Ising model on the Shastry–Sutherland lattice, with J₁, J₂, J₃ and Y

The infinite Shastry–Sutherland lattice has sites (1,−2), (−2,−1), (2,1), (−1,2), repeated with periods (6,0) and (0,6), with metric R² = x² + y². Each site has a spin σ = ±1, and H = Σ J σᵢσⱼ + Σ Y σᵢσⱼσₖσₗ, counting each pair once, with couplings labelled by symmetry class. Y acts on every image of the 4-site cluster (1,−2), (4,−1), (2,1), (−1,2) (2 per site).

class | R² | example | pairs per site
1 | 8 | (4,−1) to (2,1) | 1/2
2 | 10 | (2,1) to (−1,2) | 2
3 | 20 | (−2,−1) to (2,1) | 1

Bound the ground-state energy per site, E₀, for (J₁, J₂, J₃, Y) = (3, 3, 1, 1), (3, −3, 1, 1), (4, 2, 3, 1), (3, 2, 1, −1) and (3, −3, 1, −1).

With spatial averages C = ⟨σᵢσⱼ⟩ and U = ⟨σᵢσⱼσₖσₗ⟩, the energy per site is E = (1/2)J₁C₁ + 2J₂C₂ + J₃C₃ + 2YU. An inequality that holds in every state of a small cluster can be averaged over all the cluster's symmetry images. That makes it a linear constraint on these moments in any configuration, periodic or not. Below, a, b, c, … are the values on a cluster's sites, in order, and brackets give the classes of their pairs. Each step adds a constraint that the last optimum violates, and minimizes E again. The steps were picked from a wider search, with the final certificate known.

For (3, 3, 1, 1), E = (3/2)C₁ + 6C₂ + C₃ + 2U. Term by term, E ≥ −21/2 at the moments (C₁, C₂, C₃, U) = (−1, −1, −1, −1).
On the triangle a (2,1), b (−1,2), c (1,4) [bc in class 1; ab, ac in 2], ⟨(a+b+c)²⟩ = 3 + 2C₁ + 4C₂ ≥ 1, as the sum is odd, so L₁ = 1 + C₁ + 2C₂ ≥ 0. It was −2 at the last optimum; now linear programming gives E ≥ −15/2 at (1, −1, −1, −1).
On the right triangle a (1,−2), b (2,1), c (−1,2) [ab, bc in 2; ac in 3], (a+b+c)² ≥ 1 gives L₂ = 1 + 2C₂ + C₃ ≥ 0. It was −2; now E ≥ −11/2 at (1, −1, 1, −1).
On a (1,−2), b (4,−1), c (2,1), d (−1,2), add these lines, whose means follow the arrows:
  ab + cd → 2C₂
  abcd → U
Over 2⁴ states the least sum is −1, so L₃ = 1 + 2C₂ + U ≥ 0. It was −2; now E ≥ −9/2 at (−1, 0, −1, −1).
On the sites of L₃, add:
  bc → C₁
  ad → C₃
  abcd → U
Over 2⁴ states the least sum is −1, so L₄ = 1 + C₁ + C₃ + U ≥ 0. It was −2; now E ≥ −7/2 at (−1/3, −1/3, −1/3, −1/3).
On a (1,−2), b (4,−1), c (2,1), d (−1,2), e (1,4), add:
  2bc + de → 3C₁
  2(ab + ac + cd) → 6C₂
  2ad → 2C₃
  bd − be → 0, in a further class 5, with R² = 34
  2abcd → 2U
Over 2⁵ states the least sum is −3, so L₅ = 3 + 3C₁ + 6C₂ + 2C₃ + 2U ≥ 0. It was −4/3; now E ≥ −3 at (0, −1/2, 0, 0).
The certificate is E + 3 = (3/8)L₁ + (1/4)L₂ + (5/4)L₃ + (3/8)L₅, in which no term is negative. From above, a search of periodic cells suggests σ = −1 only where y ≡ 1, 5, 8, 10 mod 12 (8-site cell). Per cell 2 of 4, 12 of 16 and 4 of 8 pairs are antiparallel, which matches the optimum, so E₀ = −3.
Relative to the ordering energy (a uniformly random configuration’s energy minus this one’s), 3, the gap went 250%, 150%, 83%, 50%, 17%, 0, and dropping one constraint reopens it to 17% (L₁), 17% (L₂), 83% (L₃) or 17% (L₅). For general couplings the multipliers are (J₁ + 6J₂ − 6J₃ − 12Y)/8 on L₁, (2J₂ + 2J₃ − J₁ − 4Y)/4 on L₂, (2J₂ + 4Y − J₁ − 2J₃)/4 on L₃ and (J₁ − 2J₂ + 2J₃ + 4Y)/8 on L₅. Varying J₂ alone, the proof holds for 5/2 ≤ J₂ ≤ 9/2. Below 5/2 the structure is beaten by σ = −1 only where 3x + y ≡ 1, 11 mod 12 (8-site cell), with moments (−1, 0, 1, −1). Above 9/2 it is beaten by σ = −1 only where x ≡ 0 mod 2 (4-site cell), with moments (1, −1, 1, 1).

For (3, −3, 1, 1), E = (3/2)C₁ − 6C₂ + C₃ + 2U. With L₁ to L₅, E ≥ −17/2 at (−1, 1, 1, −1).
On the sites of L₁, (b+c−a)² ≥ 1 gives L₆ = 1 + C₁ − 2C₂ ≥ 0. It was −2; now E ≥ −15/2 at (1, 1, −1, −1).
On the sites of L₂, (a−b+c)² ≥ 1 gives L₇ = 1 − 2C₂ + C₃ ≥ 0. It was −2; now E ≥ −11/2 at (1, 1, 1, −1).
On the sites of L₃, add:
  −(ab + cd) → −2C₂
  abcd → U
Over 2⁴ states the least sum is −1, so L₈ = 1 − 2C₂ + U ≥ 0. It was −2; now E ≥ −7/2 at (−1/3, 1/3, −1/3, −1/3).
On the sites of L₅, add:
  2bc + de → 3C₁
  −2(ab + ac + cd) → −6C₂
  2ad → 2C₃
  be − bd → 0, in class 5
  2abcd → 2U
Over 2⁵ states the least sum is −3, so L₉ = 3 + 3C₁ − 6C₂ + 2C₃ + 2U ≥ 0. It was −4/3; now E ≥ −3 at (0, 1/2, 0, 0).
The certificate is E + 3 = (3/8)L₆ + (1/4)L₇ + (5/4)L₈ + (3/8)L₉. Take σ = −1 only where y ≡ 1, 2, 10, 11 mod 12 (8-site cell). Per cell 2 of 4, 4 of 16 and 4 of 8 pairs are antiparallel, which matches the optimum, so E₀ = −3.
Relative to the ordering energy, 3, the gap went 183%, 150%, 83%, 17%, 0, and dropping one constraint reopens it to 17% (L₆), 17% (L₇), 83% (L₈) or 17% (L₉). The simpler choice of σ = +1 everywhere has moments (1, 1, 1, 1), so the certificate's nonzero term is L₉ = 4, and it lies (3/8)·4 = 3/2 above the lower bound.

For (4, 2, 3, 1), E = 2C₁ + 4C₂ + 3C₃ + 2U. With L₁ to L₉, E ≥ −17/5 at (1/5, −1/5, −3/5, −3/5).
On a (1,−2), b (−2,−1), c (−4,1), d (2,1), e (−1,2), f (1,4), add:
  2bc → 2C₁
  2(ab + be + ce) + ad + de → 8C₂
  2ae + bd → 3C₃
  ac − cf → 0, in class 5
  2abce + bdef → 3U
Over 2⁶ states the least sum is −4, so L₁₀ = 4 + 2C₁ + 8C₂ + 3C₃ + 3U ≥ 0. It was −4/5; now E ≥ −23/7 at (−1/7, −1/7, −5/7, −1/7).
The certificate is E + 23/7 = L₂ + (9/7)L₄ + (1/7)L₅ + (1/7)L₁₀. Take σ = −1 only where 2x + 3y ≡ 1, 2, 5, 8, 13, 14, 22, 23, 28, 31, 34, 35, 40, 41, 43, 44 mod 48 (32-site cell). Per cell 10 of 16, 36 of 64 and 28 of 32 pairs are antiparallel, and the moments are (−1/4, −1/8, −3/4, 0), so −23/7 ≤ E₀ ≤ −13/4. The gap, (1/7)·(1/4) = 1/28, comes from L₁₀ = 1/4. The search did not close it.
Relative to the ordering energy, 13/4, the gap went 4.6%, 1.1%, and dropping one constraint widens it to 9.9% (L₂), 17% (L₄), 4.6% (L₅) or 4.6% (L₁₀). The simpler choice of σ = −1 only where x ≡ 2 mod 3 (4-site cell) has moments (−1, 0, −1, 1), so the certificate's nonzero term is L₁₀ = 2, and it lies (1/7)·2 = 2/7 above the lower bound.

For (3, 2, 1, −1), E = (3/2)C₁ + 4C₂ + C₃ − 2U. With L₁ to L₁₀, E ≥ −9/2 at (−1, 0, −1, 1).
The certificate is E + 9/2 = (3/2)L₁ + (1/2)L₂ + (1/2)(1 + C₃) + 2(1 − U). Take σ = −1 only where x ≡ 2 mod 3 (4-site cell). Per cell 2 of 2, 4 of 8 and 4 of 4 pairs are antiparallel, which matches the optimum, so E₀ = −9/2.
Relative to the ordering energy, 9/2, dropping one constraint reopens the gap to 22% (L₁) or 11% (L₂). As C₁ = −1 + L₁ − L₂ + (1 + C₃), and C₁ ≥ −1 always, any configuration within ε of E₀ has −1 ≤ C₁ ≤ −1 + 2ε.

For (3, −3, 1, −1), E = (3/2)C₁ − 6C₂ + C₃ − 2U. With L₁ to L₁₀, E ≥ −11/2 at (1, 1, 1, 1).
The certificate is E + 11/2 = (3/2)L₆ + L₇ + (1 − C₂) + 2(1 − U). Take σ = +1 everywhere. Per cell 0 of 2, 0 of 8 and 0 of 4 pairs are antiparallel, which matches the optimum, so E₀ = −11/2.
Relative to the ordering energy, 11/2, dropping one constraint reopens the gap to 36% (L₆) or 36% (L₇). For general couplings the multipliers are J₁/2 on L₆, J₃ on L₇, −J₁ − 2J₂ − 2J₃ on (1 − C₂) and −2Y on (1 − U). Varying J₂ alone, the proof holds for J₂ ≤ −5/2. Above −5/2 the structure is beaten by σ = −1 only where x ≡ 2 mod 3 (4-site cell), with moments (−1, 0, −1, 1).

The searches whose results were kept took 0.5 s.